Borromean windows of AABB and its parts, in soft-core wells

Particles move in the three-dimensional continuum at zero total momentum, with H = Σkᵢpᵢ² + gΣxᵢⱼ v(rᵢⱼ), p = −i∇ and v(r) = 4 exp(−(r/0.3)²) − exp(−r²). Here k = ħ²/2m is 1/10 for A and 1 for B, and x is 0 for AA, 1 for AB and 0.91 for BB. Like particles are bosons. For AAB, ABB and AABB, numbered as written, bound the critical g above which H has negative spectrum. Which can be bound while none of their parts is?

Bounds are rounded outwards (lower ones down, upper ones up), which can only narrow a proved window. The table's ratios come from the printed bounds, and are also rounded outwards.

Counting nodes at zero energy shows that p² + gv first binds at g₀ ∈ [3.2572, 3.2573]. So a pair binds at g₀(kᵢ + kⱼ)/x, which is in [3.582, 3.584] for AB and [7.158, 7.159] for BB.
If the kinetic energy T is at least Σaᵢⱼpᵢⱼ², with each pᵢⱼ conjugate to rᵢⱼ, then H ≥ 0 for g ≤ g₀ min(a/x). The naive shares (kᵢ + kⱼ)/(number of bodies − 1) drop each pair's overall motion, and Hall and Post's (kᵢ + kⱼ)(mᵢ + mⱼ)/Σm do not. Better still, take a simplex with squared edges Dᵢⱼ, put (Dⱼₗ − Dᵢₗ)/2Dᵢⱼ of each spectator's pₗ into pᵢⱼ, match T whenever pᵢ = −pⱼ and the rest vanish, and tune D until a is nearly proportional to x. Shares and their equations are exact rationals, used unrounded, and decimals of a/x are rounded down. In the other direction, a trial state has negative energy above g = ⟨T⟩/⟨−Σxv⟩.

AAB. For AB, the naive a/x = 11/20 gives 1.791, and Hall and Post's 0.5761 gives 1.876. Edges D₁₂ = 10 and D₁₃ = 14 give p₁₂ = (p₁ − p₂)/2 and p₁₃ = (p₁ − p₃)/2 + (1/7)p₂. Matching needs
a₁₂ + (25/98) a₁₃ = 0.2
(1/4) a₁₂ + 1.4133 a₁₃ ≈ 1.1
so T ≈ 0.001512 p₁₂² + 0.7781 (p₁₃² + p₂₃²). Now a/x ≥ 0.7780, and nothing binds up to 2.534.

ABB. For AB and BB, the naive a/x = (11/20, 1.098) gives 1.791, and Hall and Post's (1.008, 0.3663) gives only 1.193. Edges D₁₂ = 29 and D₂₃ = 48 give p₁₂ = (p₁ − p₂)/2 + (19/58)p₃ and p₂₃ = (p₂ − p₃)/2. Matching needs
1.0297 a₁₂ + (1/4) a₂₃ ≈ 1.1
1.3698 a₁₂ + a₂₃ ≈ 2
so T ≈ 0.8730 (p₁₂² + p₁₃²) + 0.8042 p₂₃². Now a/x ≥ (0.8730, 0.8836), and nothing binds up to 2.843.

AABB. For AB and BB, the naive a/x = (11/30, 0.7326) gives 1.194, and Hall and Post's (11/20, 0.1998) gives only 0.650. Edges D₁₂ = 33, D₁₃ = 58 and D₃₄ = 89 give p₁₂ = (p₁ − p₂)/2, p₁₃ = (p₁ − p₃)/2 + (25/116)p₂ + (31/116)p₄ and p₃₄ = (p₃ − p₄)/2. Matching needs
a₁₂ + 0.3237 a₁₃ ≈ 0.2
(1/4) a₁₂ + 1.5688 a₁₃ + (1/4) a₃₄ ≈ 1.1
2.3546 a₁₃ + a₃₄ ≈ 2
so T ≈ 0.002 p₁₂² + 0.6116 (p₁₃² + p₁₄² + p₂₃² + p₂₄²) + 0.5598 p₃₄². Now a/x ≥ (0.6116, 0.6151), and nothing binds up to 1.992.

Sums of correlated Gaussians (their number and time in brackets) give upper bounds. The last column is the critical g relative to the g at which one of the cluster's pairs first binds, so it is at most 1.
cluster | critical g ≥ | ≤, small basis | ≤, large basis | ratio
AAB | 2.534 | 3.006 (8, 0.09 s) | 2.995 (32, 0.7 s) | [0.707, 0.837]
ABB | 2.843 | 3.366 (8, 0.09 s) | 3.334 (32, 1 s) | [0.793, 0.931]
AABB | 1.992 | 2.502 (10, 0.4 s) | 2.491 (48, 8.1 s) | [0.555, 0.696]
AAB is bound with no bound part for 2.995 < g ≤ 3.582. ABB is bound with no bound part for 3.334 < g ≤ 3.582. AABB is bound with no bound part for 2.491 < g ≤ 2.534.